Heisenberg star of seven spins with a uniform cavity mode

With Pauli matrices X, Y, Z, and no cut-off on the quanta, whose energy is the unit,
H = h + a†a + gV(a + a†), g = 0.2,
h = X₁ + X₂ + X₃ + X₄ + X₅ + X₆ + X₇ + 0.5(X₁X₂ + Y₁Y₂ + Z₁Z₂ + X₁X₃ + Y₁Y₃ + Z₁Z₃ + X₁X₄ + Y₁Y₄ + Z₁Z₄ + X₁X₅ + Y₁Y₅ + Z₁Z₅ + X₁X₆ + Y₁Y₆ + Z₁Z₆ + X₁X₇ + Y₁Y₇ + Z₁Z₇),
V = Z₁ + Z₂ + Z₃ + Z₄ + Z₅ + Z₆ + Z₇.
Enclose the lowest energy E.

Bounds, which may include a small safety margin, are rounded outwards (lower ones down, upper ones up). Gaps come from the printed numbers.

h has the lowest level −9.000. With |A|² = A†A, dropping |a + gV|² leaves h − 0.04V² ≥ −9.219, where
V² = 7 + 2(Z₁Z₂ + Z₁Z₃ + Z₁Z₄ + Z₁Z₅ + Z₁Z₆ + Z₁Z₇ + Z₂Z₃ + Z₂Z₄ + Z₂Z₅ + Z₂Z₆ + Z₂Z₇ + Z₃Z₄ + Z₃Z₅ + Z₃Z₆ + Z₃Z₇ + Z₄Z₅ + Z₄Z₆ + Z₄Z₇ + Z₅Z₆ + Z₅Z₇ + Z₆Z₇).
The bound ignores the commutators
C = [h, V] = −2i(Y₁ + Y₂ + Y₃ + Y₄ + Y₅ + Y₆ + Y₇),
D = [V, C] = −4(X₁ + X₂ + X₃ + X₄ + X₅ + X₆ + X₇),
C†C = 28 + 8(Y₁Y₂ + Y₁Y₃ + Y₁Y₄ + Y₁Y₅ + Y₁Y₆ + Y₁Y₇ + Y₂Y₃ + Y₂Y₄ + Y₂Y₅ + Y₂Y₆ + Y₂Y₇ + Y₃Y₄ + Y₃Y₅ + Y₃Y₆ + Y₃Y₇ + Y₄Y₅ + Y₄Y₆ + Y₄Y₇ + Y₅Y₆ + Y₅Y₇ + Y₆Y₇).

Eigenstates have ⟨[H, Va]⟩ = ⟨(C − V)a − gV²⟩ = 0. Adding cg times this and its adjoint turns the square into |a + g(1 − c)V − gcC|², and leaves h − g²[(1 + c²)V² − c(1 − c)D + c²C†C]. Its lowest level, a lower bound on E for any c, is at least −9.137 at c = 0.15, −9.127 at 0.2, −9.126 at 0.25, −9.133 at 0.3 and −9.174 at 0.4 (near the best of eleven values tried, 60 ms in all). For c = 0.25 the operator is
h − 0.0425V² + 0.0075D − 0.0025C†C = −0.3675 + 0.97(X₁ + X₂ + X₃ + X₄ + X₅ + X₆ + X₇) + 0.5(X₁X₂ + X₁X₃ + X₁X₄ + X₁X₅ + X₁X₆ + X₁X₇) + 0.48(Y₁Y₂ + Y₁Y₃ + Y₁Y₄ + Y₁Y₅ + Y₁Y₆ + Y₁Y₇) + 0.415(Z₁Z₂ + Z₁Z₃ + Z₁Z₄ + Z₁Z₅ + Z₁Z₆ + Z₁Z₇) − 0.02(Y₂Y₃ + Y₂Y₄ + Y₂Y₅ + Y₂Y₆ + Y₂Y₇ + Y₃Y₄ + Y₃Y₅ + Y₃Y₆ + Y₃Y₇ + Y₄Y₅ + Y₄Y₆ + Y₄Y₇ + Y₅Y₆ + Y₅Y₇ + Y₆Y₇) − 0.085(Z₂Z₃ + Z₂Z₄ + Z₂Z₅ + Z₂Z₆ + Z₂Z₇ + Z₃Z₄ + Z₃Z₅ + Z₃Z₆ + Z₃Z₇ + Z₄Z₅ + Z₄Z₆ + Z₄Z₇ + Z₅Z₆ + Z₅Z₇ + Z₆Z₇).

The adiabatic bound works with the coordinate q = (a + a†)/2 instead. The zero-point energy of an oscillator of frequency κ gives a†a ≥ (1 − κ²)q² − (1 − κ)/2, and what is left can be minimized at each q. The lowest level of h + 0.4qV is concave in q, so it lies above its chords, and its slope is at most 2.8 in size. At q = 0, ±0.2, …, ±1.6 it is at least −9.001, −9.016, −9.064, −9.142, −9.25, −9.386, −9.547, −9.731, −9.937. With κ = 0.65 the worst piece is −9.001 − 0.075q + 0.5775q² − 0.175, at q ≈ 0.065, so E ≥ −9.179. A finer and wider grid gives −9.126 at κ = 0.75, and a coherent state at q = 0 gives E ≤ −8.999.

Ritz gives −9.0669 with 1 quantum, −9.07429 with 2 and −9.0752555 with 4. From below, E ≥ x if every 128×128 pivot Fₙ = h + n − x − (n + 1)g²VFₙ₊₁⁻¹V is positive, where a completed square shows Fₙ ≥ n/2 for large n. With that and Ritz at 19 quanta, E is in [−9.0752641, −9.0752640] (0.5 s). Relative to the shift from h's level (≈ 0.0753) the gaps are 191% (square), 67% (commutator) and 67% (adiabatic).

uncertified means | h | V² | D | C†C
lowest level at c = 0 | −8.98 | 5.97 | 19.92 | 16.62
at c = 0.25 | −8.98 | 5.85 | 19.94 | 17.00
Ritz state, with ⟨a†a⟩ ≈ 0.036 | −8.94 | 5.57 | 19.76 | 19.63

As g varies, with the lower bounds on the left:
g | square | commutator (c) | adiabatic (κ) | E | coherent state
0.05 | −9.013 | −9.008 (0.2) | −9.008 (0.985) | [−9.005, −9.004] | −8.999
0.1 | −9.052 | −9.029 (0.2) | −9.028 (0.95) | [−9.018, −9.017] | −8.999
0.15 | −9.118 | −9.068 (0.25) | −9.061 (0.88) | [−9.040, −9.039] | −8.999
0.2 | −9.219 | −9.126 (0.25) | −9.126 (0.75) | [−9.076, −9.075] | −8.999
0.3 | −9.560 | −9.345 (0.25) | −9.313 (0.45) | [−9.211, −9.210] | −8.999
0.4 | −10.251 | −9.956 (0.2) | −10.038 (0.1) | [−9.695, −9.694] | −9.561